Replacing the long-range repulsion in a C₁₂H₈ hydrocarbon with two squares and one hexagon by a short-range lower bound

The molecule is C₁₂H₈, with the SMILES C=C1C=CC(=C)C2=C1C1=C2C=C1. Its 12 carbons, numbered in that order, have one π orbital each, and the 14 bonds are 1–2–3–4–5–6, 7–8–9–10–11–12, 2–8, 5–7, 7–10 and 9–12. The Hamiltonian is H = −t Σ hᵢⱼ + U Σ nᵢ↑nᵢ↓ + Σ Vᵢⱼ(nᵢ − 1)(nⱼ − 1), where hᵢⱼ = Σσ (c†ᵢσ cⱼσ + h.c.) hops along a bond. Here t = 2.4 eV and U = 8 eV. The geometry is idealized as flat, with bonds of 1.4 Å, regular rings and radial bonds from the rings. The last sum has each pair of atoms once. At r Å apart, Vᵢⱼ is the screened form U/(2√(1 + 0.6117r²)) rounded to 0.01 eV, which at the shortest distances gives 2.70 eV at 1.40 Å, 2.17 eV at 1.98 Å and 1.87 eV at 2.42 Å.

E₀ is the lowest energy of this finite Pariser–Parr–Pople model with 12 π electrons. How much of the repulsion can a short-range model keep, while staying below it as an operator?

Bounds are rounded outwards (lower ones down, upper ones up), and the uniform repulsion W is rounded down. Errors come from the printed numbers.

Up to one-body terms the repulsion is ½Σᵢⱼ Vᵢⱼnᵢnⱼ, with Vᵢᵢ = U. Its rows for inequivalent atoms are:
atom 1: 8.00, 2.70, 1.87, 1.31, 1.16, 0.89, 1.31, 1.87, 1.43, 1.12, 0.93, 1.09
atom 2: 2.70, 8.00, 2.70, 1.87, 1.66, 1.16, 1.87, 2.70, 1.71, 1.43, 1.09, 1.20
atom 3: 1.87, 2.70, 8.00, 2.70, 1.87, 1.31, 1.66, 1.87, 1.27, 1.20, 0.92, 0.95
atom 7: 1.31, 1.87, 1.66, 1.87, 2.70, 1.87, 8.00, 2.70, 2.17, 2.70, 1.66, 1.51
atom 9: 1.43, 1.71, 1.27, 1.20, 1.43, 1.12, 2.17, 2.70, 8.00, 2.70, 2.17, 2.70
atom 11: 0.93, 1.09, 0.92, 0.95, 1.20, 1.09, 1.66, 1.51, 2.17, 2.70, 8.00, 2.70

Put xᵢ = nᵢ − 1, so that Σxᵢ = 0; all eigenvalues below are on such neutral vectors. If V − W is positive semidefinite on them, dropping ½x·(V − W)x can only lower the energy. This is Onsager's argument, and it leaves the repulsion W and a one-body potential. The simpler model's ground state, tried in the full H, also gives an upper bound. A uniform on-site W can be as large as V's least eigenvalue, 4.529 eV, whose charge pattern is (0.08, −0.31, 0.18, −0.18, 0.31, −0.08, −0.44, 0.44, −0.37, 0.37, −0.19, 0.19). With W = 4.52 eV, the dropped term's mean in H's numerical ground state is spread over V's eigenvectors as follows.

eigenvalue v | ⟨x²⟩ along it | ½(v − 4.52)⟨x²⟩
4.529 | 0.5744 | 0.003
4.740 | 0.5165 | 0.057
4.789 | 0.4947 | 0.067
5.073 | 0.4298 | 0.119
5.272 | 0.4422 | 0.166
5.448 | 0.4084 | 0.189
5.890 | 0.2254 | 0.154
6.472 | 0.2002 | 0.195
7.084 | 0.2441 | 0.313
8.971 | 0.1136 | 0.253
10.795 | 0.0786 | 0.247

A small semidefinite program then chooses, for each of three ranges, a W that is positive semidefinite on neutral vectors and makes that mean nearly least, and V − W ⪰ 0 is checked exactly after rounding. The table has one entry of each symmetry class where some W isn't 0.

atom or pair | V | W on-site | W up to one bond | W up to two bonds
1 | 8.00 | 6.07 | 5.68 | 6.68
2 | 8.00 | 4.00 | 5.24 | 6.14
3 | 8.00 | 4.94 | 5.70 | 5.93
7 | 8.00 | 4.62 | 5.39 | 5.84
9 | 8.00 | 4.28 | 5.10 | 5.83
11 | 8.00 | 4.92 | 6.09 | 6.63
1–2 | 2.70 | 0 | 0.34 | 1.26
2–3 | 2.70 | 0 | 0.39 | 0.88
2–8 | 2.70 | 0 | 0.41 | 0.80
3–4 | 2.70 | 0 | 0.68 | 0.66
7–8 | 2.70 | 0 | 0.42 | 0.69
7–10 | 2.70 | 0 | 0.36 | 0.65
9–10 | 2.70 | 0 | −0.05 | 0.77
9–12 | 2.70 | 0 | 0.43 | 1.00
11–12 | 2.70 | 0 | 0.90 | 1.41
1–3 | 1.87 | 0 | 0 | 0.47
1–8 | 1.87 | 0 | 0 | 0.32
2–4 | 1.87 | 0 | 0 | 0.11
2–7 | 1.87 | 0 | 0 | 0.13
2–9 | 1.71 | 0 | 0 | 0.08
3–8 | 1.87 | 0 | 0 | 0.16
7–9 | 2.17 | 0 | 0 | 0.30
7–11 | 1.66 | 0 | 0 | 0.06
9–11 | 2.17 | 0 | 0 | 0.58

Each interacting model's energy is certified by Barta's inequality in Lieb's cone of spin-reflection-positive states, in about 5.3 s. The best determinant found, which breaks spin symmetry with |n↑ − n↓| up to 0.73, gives −21.842 eV, which is 2.022 eV above the last row's upper bound. Errors are measured from that bound, as shares of this correlation energy.

W | largest eigenvalue of V − W | dropped term's mean in H's state | Σ⟨nᵢ↑nᵢ↓⟩ in the simpler model | E₀ ≥ | E₀ ≤ | lower bound's error
none (Hartree) | 10.80 | 10.188 | 3.00 | −37.243 | −20.554 | 662%
uniform on-site | 6.28 | 1.763 | 2.07 | −25.789 | −23.678 | 95%
on-site | 6.08 | 1.365 | 2.01 | −25.348 | −23.729 | 73%
up to one bond | 4.33 | 0.620 | 1.94 | −24.519 | −23.826 | 32%
up to two bonds | 2.39 | 0.260 | 1.89 | −24.131 | −23.858 | 13%
all of V | 0.00 | 0.000 | 1.86 | −23.865 | −23.864 | –

Cutting V off in the fluctuations x, while keeping the one-body potential, isn't safe. Taking U alone or U and the bonds' Vᵢⱼ as W leaves least eigenvalues of −3.47 and −3.98 eV in V − W, and gives energies of about −19.716 and −23.718 eV, both above E₀.